Weighted Anderson clusters for the spin-½ Heisenberg J₁–J₂ chain

Each site n ∈ ℤ has a spin Sₙ of length ½ (ħ = 1), and

H = Σₙ [Sₙ·Sₙ₊₁ + 2 Sₙ·Sₙ₊₂].

Bound the ground-state energy per site, e, by sharing each coupling among its copies in a finite cluster, equally and then optimally.

Gaps come from the printed, rounded bounds.

If the translates of K add up to H, then e is at least K's lowest level. All bounds are verified and rounded outwards. On S₁S₂S₃, equal shares give

K = (1/2) (S₁·S₂ + S₂·S₃) + 2 S₁·S₃.

For total spin ½, with S₁ + S₂ of length 0 or 1, the matrix is [[−3/8, −3√3/8], [−3√3/8, −9/8]]. The sectors of K begin at −1.5 for total spin ½ (2 multiplets) and 0.75 for 3/2 (1). So e ≥ −1.5.

On S₁…S₅, equal shares give

K = (1/4) (S₁·S₂ + S₂·S₃ + S₃·S₄ + S₄·S₅) + (2/3) (S₁·S₃ + S₂·S₄ + S₃·S₅).

The sectors of K begin at −(15 + √178)/24 ≈ −1.181 for total spin ½ (5 multiplets), −0.469 for 3/2 (4) and 0.75 for 5/2 (1). So e ≥ −1.181.

The lowest multiplet has ⟨S₁·S₂⟩ = −0.056, ⟨S₂·S₃⟩ = −0.006, ⟨S₃·S₄⟩ = −0.006 and ⟨S₄·S₅⟩ = −0.056; ⟨S₁·S₃⟩ = −0.49, ⟨S₂·S₄⟩ = −0.74 and ⟨S₃·S₅⟩ = −0.49. To first order, moving part of a positive coupling to a copy with a higher mean raises the level. Optimizing and rounding gives

K = 0.18 S₁·S₂ + 0.32 S₂·S₃ + 0.32 S₃·S₄ + 0.18 S₄·S₅ + S₁·S₃ + S₃·S₅.

The sectors of K begin at −1.030 for total spin ½, −1.015 for 3/2 and 0.75 for 5/2. So e ≥ −1.030. This cluster's −1.014 in the table below uses the shares before rounding.

Matrix-product states of bond dimension χ give e ≤ −0.694 (χ = 2), −0.867 (χ = 4), −0.884 (χ = 8), −0.895 (χ = 16) and −0.898 (χ = 32 to 48). The table has each cluster's lower bound with equal shares, that level's total spin, and the bound with optimized shares. A gap is the distance to −0.898 as a fraction of |e| ≈ 0.898.

cluster | states | equal shares | total spin | gap | optimized | gap | time
S₁S₂S₃ | 8 | −1.5 | ½ | 67% | −1.5 | 67% | 0.01 s
S₁…S₄ | 16 | −1.514 | 0 | 69% | −1.5 | 67% | 0.02 s
S₁…S₅ | 32 | −1.181 | ½ | 32% | −1.014 | 13% | 0.02 s
S₁…S₆ | 64 | −1.101 | 0 | 23% | −1.013 | 13% | 0.02 s
S₁…S₇ | 128 | −1.057 | ½ | 18% | −1.008 | 12% | 0.04 s
S₁…S₈ | 256 | −1.093 | 0 | 22% | −1.007 | 12% | 0.1 s
S₁…S₉ | 512 | −1.028 | ½ | 14% | −0.94801 | 5.6% | 0.2 s
S₁…S₁₀ | 1024 | −1.014 | 0 | 13% | −0.947 | 5.5% | 0.7 s
S₁…S₁₁ | 2048 | −0.995 | ½ | 11% | −0.945 | 5.2% | 1 s
S₁…S₁₂ | 4096 | −1.013 | 0 | 13% | −0.945 | 5.2% | 5 s
S₁…S₁₃ | 8192 | −0.984 | ½ | 9.6% | −0.927 | 3.2% | 5 s
S₁…S₁₄ | 16384 | −0.980 | 0 | 9.1% | −0.926 | 3.1% | 6 s

So −0.926 ≤ e ≤ −0.898. The lower bound comes from the row S₁…S₁₄, by a separate certificate that is not printed. Optimized, S₁…S₉ already beats the −0.980 of 14 spins with equal shares. On S₁…S₁₁ optimizing gains 0.050. With the rest kept equal, reweighting Sₙ·Sₙ₊₁ alone recovers 15% of the unrounded gain; Sₙ·Sₙ₊₂ alone, 80% (separate gains need not add up).

On S₁…S₁₄, the rounded shares below, listed from left to right, prove e ≥ −0.927. This cluster's −0.926 in the table above uses the shares before rounding. At the optimum, some state of the lowest level gives all copies of a term one mean. The means are uncertified.

term | copies' means at equal shares | new shares | common mean at the optimum | trial state
Sₙ·Sₙ₊₁ | −0.26, 0.13, −0.12, 0.08, −0.23, 0.10, −0.12, 0.10, −0.23, 0.08, −0.12, 0.13, −0.26 | 0.01, 0.04, 0.06, 0.09, 0.11, 0.12, 0.14, 0.12, 0.11, 0.09, 0.06, 0.04, 0.01 | −0.029 | −0.032
Sₙ·Sₙ₊₂ | −0.55, −0.61, −0.38, −0.32, −0.42, −0.49, −0.49, −0.42, −0.32, −0.38, −0.61, −0.55 | 0.07, 0.07, 0.18, 0.18, 0.25, 0.25, 0.25, 0.25, 0.18, 0.18, 0.07, 0.07 | −0.448 | −0.433

Periodic rings have the uncertified energies per site −0.8850 for 14 sites (above [−0.926, −0.898]), −0.8953 for 15 (above) and −0.9227 for 16 (inside).

With coupling J on Sₙ·Sₙ₊₂, the cluster S₁…S₅ has these rounded best shares. The upper bounds use χ ≤ 16.

J | equal-share bound | shares of Sₙ·Sₙ₊₁ | Sₙ·Sₙ₊₂ | e ≥ | e ≤
0.5 | −0.406 | 0, 0.5, 0.5, 0 | 0, 0.5, 0 | −0.375 | −0.374999
1 | −0.618 | 0.17, 0.33, 0.33, 0.17 | 0.49, 0.02, 0.49 | −0.539 | −0.485
3 | −1.759 | 0.15, 0.35, 0.35, 0.15 | 1.5, 0, 1.5 | −1.529 | −1.331
4 | −2.340 | 0.15, 0.35, 0.35, 0.15 | 2, 0, 2 | −2.024 | −1.771